Order of two Bloch levels at Γ in a hexagonal lattice with plane group p31m

A particle in the infinite continuum has H = −∇² + V, with

V = C₁ + C₂ − 0.6 C₃
C₁ = sin(2x − y) − sin(x − 2y) − sin(x + y)
C₂ = cos 2x + cos 2y + cos(2x − 2y)
C₃ = cos(3x − 2y) + cos(3x − y) + cos(2x − 3y) + cos(2x + y) + cos(x − 3y) + cos(x + 2y)

The coordinates are the phases bᵢ·r of the cell's reciprocal basis, so ∇² = ∂x² + ∂x∂y + ∂y², with energies in units of ħ²b₁²/2m. Reciprocal vectors G = (h, j) have integer entries, and |G|² = h² + hj + j².

At Bloch vector k = (0, 0), sector A is odd under (x, y) → (−x, −x + y) and (y, x). Sector B is even under (−x, −x + y) and (y, x). Bound their lowest levels, E_A and E_B, and Δ = E_B − E_A.

Bounds are rounded outwards (lower ones down, upper ones up), and each term in a sum's upper bound is rounded up. Percentages, and bounds on Δ for this V, come from the printed numbers.

Term by term V ≥ −(1×3 + 1×3 + 0.6×6) = −9.6, and subdividing the cell proves V ≥ v = −3.76.

Sector A has symmetrized waves of kinetic energy 1, 4, 7, …, of which six are needed.

function | kinetic energy t | mean square
f₁ = sin x − sin y − sin(x − y) | 1 | 3/2
f₂ = sin 2x − sin 2y − sin(2x − 2y) | 4 | 3/2
f₃ = cos(3x − 2y) − cos(3x − y) − cos(2x − 3y) + cos(2x + y) + cos(x − 3y) − cos(x + 2y) | 7 | 3
f₄ = sin(3x − 2y) − sin(3x − y) + sin(2x − 3y) − sin(2x + y) − sin(x − 3y) + sin(x + 2y) | 7 | 3
f₅ = sin 3x − sin 3y − sin(3x − 3y) | 9 | 3/2
f₆ = sin(4x − 3y) − sin(4x − y) + sin(3x − 4y) − sin(3x + y) − sin(x − 4y) + sin(x + 3y) | 13 | 3

C₁f₁ = (1/2) f₃
C₂f₁ = −(1/2) f₁ + (1/2) f₄ + (1/2) f₅
C₃f₁ = f₂ + (1/2) f₄ − f₅ − (1/2) f₆
Vf₁ = −0.5 f₁ − 0.6 f₂ + 0.5 f₃ + 0.2 f₄ + 1.1 f₅ + 0.3 f₆

So f₁ has energy θ = 1 − 0.5 = 0.5, and squared couplings (after normalization) w₂ = 0.6² = 0.36, w₃ = 0.5²×2 = 0.5, w₄ = 0.2²×2 = 0.08, w₅ = 1.1² = 1.21 and w₆ = 0.3²×2 = 0.18. W = V − v is nonnegative with mean 3.26 in f₁, so Cauchy–Schwarz gives W ≥ |Wf₁⟩⟨Wf₁|/⟨f₁, Wf₁⟩ (Aronszajn). This rank-one term lifts the lowest level of −∇² + v from −2.76 to at least E, for any E between that and the next level, 0.24, at which Σ w/(t + v − E) ≤ 3.26²/(E + 2.76) − 3.26. At E = −0.31 the left side is 0.36/0.55 + 0.58/3.55 + 1.21/5.55 + 0.18/9.55 ≤ 0.655 + 0.164 + 0.219 + 0.019 = 1.057 and the right is at least 1.077, so E_A ≥ −0.31. V averages 0 in f₅, so f₁ + u f₅ has energy (0.5 + 2.2 u + 9 u²)/(1 + u²), and u = −0.13 gives E_A ≤ 0.37.

Sector B starts at t = 0, 1, 3, …, of which four are needed.

function | t | mean square
g₁ = 1 | 0 | 1
g₂ = sin(2x − y) − sin(x − 2y) − sin(x + y) | 3 | 3/2
g₃ = cos 2x + cos 2y + cos(2x − 2y) | 4 | 3/2
g₄ = cos(3x − 2y) + cos(3x − y) + cos(2x − 3y) + cos(2x + y) + cos(x − 3y) + cos(x + 2y) | 7 | 3

C₁g₁ = g₂
C₂g₁ = g₃
C₃g₁ = g₄
Vg₁ = g₂ + g₃ − 0.6 g₄

Here θ = 0, and w₂ = 1²×(3/2) = 1.5, w₃ = 1²×(3/2) = 1.5 and w₄ = 0.6²×3 = 1.08. Now W has mean 3.76, and E = −2.77 lies between −3.76 and −2.76. The sum is 1.5/2.01 + 1.5/3.01 + 1.08/6.01 ≤ 0.747 + 0.499 + 0.180 = 1.426, against 3.76²/0.99 − 3.76 ≥ 10.52, so E_B ≥ −2.77. V averages 0 in g₂, so g₁ + u g₂ has energy (3 u + 4.5 u²)/(1 + 1.5 u²), and u = −0.29 gives E_B ≤ −0.43.

So far −3.14 ≤ Δ ≤ −0.12, which already puts B lower. Now let P project on a sector's n functions of least kinetic energy, listed above or not. Ritz's upper bound ignores the rest. Schur's lower bound keeps the couplings to them, but lowers V to −3.76 among them. Aronszajn's lowers W = V + 3.76 ≥ 0 to WP(PWP)⁻¹PW, and also bounds the second level, which Temple's inequality needs.

sector | n | Ritz (upper) | Schur | Aronszajn | Temple | (upper − best lower)/splitting | time
A | 1 | 0.50 | −0.43 | −0.31 | −9.65 | 84% | 3 ms
A | 4 | 0.24 | −0.05 | −0.01 | −0.36 | 26% | 3 ms
A | 10 | 0.0675 | 0.0628 | 0.0631 | 0.0382 | 0.46% | 3 ms
A | 22 | 0.0635482 | 0.0635410 | 0.0635412 | 0.0634448 | 0.00073% | 4 ms
B | 1 | 0.00 | −2.77 | −2.77 | no bound | 288% | 3 ms
B | 4 | −0.47 | −1.60 | −1.31 | −2.74 | 87% | 3 ms
B | 10 | −0.869 | −0.911 | −0.906 | −1.089 | 3.8% | 4 ms
B | 22 | −0.89910 | −0.89922 | −0.89922 | −0.90069 | 0.012% | 4 ms
B | 49 | −0.89920274 | −0.89920276 | −0.89920276 | −0.89920299 | 2.1×10⁻⁶% | 7 ms

Hence −0.96275096 ≤ Δ ≤ −0.96274394, and B is lower. Among all the levels at this k (uncertified), E_A is band 4 and E_B is band 1.

First-order perturbation theory gives Δ = −0.5. Second order gives 0.5 − 0.36/3 − 0.58/6 − 1.21/8 − 0.18/12 ≈ 0.1171 for A, which is provably too high, by about 5.6% of |Δ|. For B it gives 0 − 1.5/3 − 1.5/4 − 1.08/7 ≈ −1.0293, which is provably too low, by about 14% of |Δ|.

By Hellmann–Feynman, ⟨C⟩ is a level's slope in that term's amplitude. Every term has mean 0 in g₁. The means in the converged states are uncertified, and the last column is proved.

term | mean in f₁ | in state A | in state B | Δ without the term
C₁ | 0 | −0.23 | −0.84 | [−0.652, −0.651]
C₂ | −1/2 | −0.67 | −0.47 | [−1.28, −1.27]
C₃ | 0 | 0.85 | 0.52 | [−1.09, −1.08]